Ground-state bootstrap of two coupled Kerr oscillators with one-photon driving

Bosonic modes a and b have, with no cut-off on the number of quanta,
  H = a†²a² − 4a†a + 3(a† + a) + b†²b² − 4b†b + 3(b† + b) + 0.5(a†b† + ab).
Bound its lowest eigenvalue E₀ on both sides.

Bounds, including derived ones, are rounded outwards (lower ones down, upper ones up). Widths and growth factors come from the printed numbers, and keep two significant digits.

Means are taken in a ground state, averaged over (a, b) → (b, a) and complex conjugation, so they are real. The equations of motion are
  [a, H] = 2a†a² − 4a + 0.5b† + 3
  [b, H] = 2b†b² + 0.5a† − 4b + 3
Stationarity, ⟨[O, H]⟩ = 0, gives
  O = a: 2⟨a†a²⟩ − 4⟨a⟩ + 0.5⟨b⟩ + 3 = 0
  O = a²: 4⟨a†a³⟩ − 6⟨a²⟩ + ⟨b†a⟩ + 6⟨a⟩ = 0
  O = ab: 2⟨a†a²b⟩ + 2⟨b†ab²⟩ + 0.5⟨a†a⟩ − 8⟨ab⟩ + 0.5⟨b†b⟩ + 3⟨a⟩ + 3⟨b⟩ + 0.5 = 0
  O = b: 2⟨b†b²⟩ + 0.5⟨a⟩ − 4⟨b⟩ + 3 = 0
No operator lowers the ground energy, so ⟨O†[H, O]⟩ ≥ 0:
  O = a: −2⟨a†²a²⟩ + 4⟨a†a⟩ − 0.5⟨ab⟩ − 3⟨a⟩ ≥ 0
  O = a†: 2⟨a†²a²⟩ + 0.5⟨ab⟩ + 3⟨a⟩ − 4 ≥ 0
  O = a†a: −0.5⟨ab⟩ − 3⟨a⟩ ≥ 0
  O = a†b: 2⟨a†²b†a²b⟩ − 2⟨a†b†²ab²⟩ − 0.5⟨a†a²b⟩ + 4⟨a†b†ab⟩ + 0.5⟨b†ab²⟩ − 2⟨b†²b²⟩ − 3⟨a†ab⟩ + 3⟨b†ab⟩ − ⟨ab⟩ − 3⟨b⟩ ≥ 0

For a short certificate, H equals −27.4 + v†Gv, where the positive pivots of G's Gaussian elimination show that it is a sum of squares:
  v = (b†b, a†a, b, a, b†, a†, 1), G = [1, 0, −0.4791, 0.1285, 0.4791, −0.1285, −3.039; 0, 1, 0.1285, −0.4791, −0.1285, 0.4791, −3.039; −0.4791, 0.1285, 0.6806, 0.0316, 0, 0.25, 2.603; 0.1285, −0.4791, 0.0316, 0.6806, 0.25, 0, 2.603; 0.4791, −0.1285, 0, 0.25, 0.3974, −0.0316, −0.0821; −0.1285, 0.4791, 0.25, 0, −0.0316, 0.3974, −0.0821; −3.039, −3.039, 2.603, 2.603, −0.0821, −0.0821, 26.6052], pivots ≈ 1.0, 1.0, 0.43, 0.38, 0.0080, 0.0078, 0.080
So E₀ ≥ −27.4.

By themselves, squares O†O with O above degree 2 add nothing, since their leading terms can't cancel. They count in the rows that impose both ⟨O†O⟩ ≥ 0 and ⟨O†[H, O]⟩ ≥ 0. The table has the least and greatest ⟨H⟩ that the constraints allow, for all O up to a degree, from exactly checked semidefinite duals. The width between them is relative to 3.01, the best upper bound's gain over the best coherent state, whose energy is about −24.040.

constraints | free moments | lower | upper | width | seconds
squares only | 21 | −27.068 | none | — | 0.03
both, degree 2 | 29 | −27.068 | −22.42 | 1.5 | 0.08
both, degree 3 | 66 | −27.05475 | −27.039 | 0.0052 | 0.5
both, degree 4 | 123 | −27.05464063 | −27.054626 | 4.9×10⁻⁶ | 4
both, degree 5 | 204 | −27.05464061 | −27.05464059 | 6.6×10⁻⁹ | 36

A trial state with 30 oscillator states a mode gives E₀ ≤ −27.05464059. With constraints left out at degree 3, each bound's distance from the opposite end of the best interval, [−27.05464061, −27.05464059], grows by the factor in brackets:

restriction | lower | upper
O above degree 2 only annihilates | −27.0596 (×45) | −23.44 (×230)
O above degree 2 has at most one creation operator | −27.0585 (×35) | −26.32 (×47)
no O above degree 2 mixes modes | −27.05540 (×6.9) | −26.95 (×6.7)
⟨O†[H, O]⟩ ≥ 0 only to degree 2, stationarity kept | −27.0560 (×12) | −26.52 (×34)
⟨O†O⟩ only to degree 2 | −27.0612 (×60) | −26.990 (×4.1)

With ⟨H⟩ at most the trial state's energy, the constraints bound other means, beside uncertified values.

mean of | certified at degree 3 | an optimum with squares only
a†a | [3.02837, 3.02856] | 3.03
a†²a² | [7.04403, 7.04493] | 7.04
a† + a | [−3.22479, −3.22459] | −3.22
a†² + a² | [3.99095, 3.99131] | 3.97
a†b + b†a | [5.47026, 5.47091] | 5.47
a†b† + ab | [4.86416, 4.86492] | 4.84
a†b†ab | [8.9992, 9.0005] | 9.01

The best coherent state, rounded to a = −1.6 and b = −1.6, gives E₀ ≤ −24.012. The ratio ⟨a†²a²⟩/⟨a†a⟩² is in [0.7679, 0.7682], so the number distribution is narrower than Poisson's. The variance of a + a† is in [0.6484, 0.6505], below the vacuum's 1. The covariance of a†a and b†b is negative, in [−0.1730, −0.1705].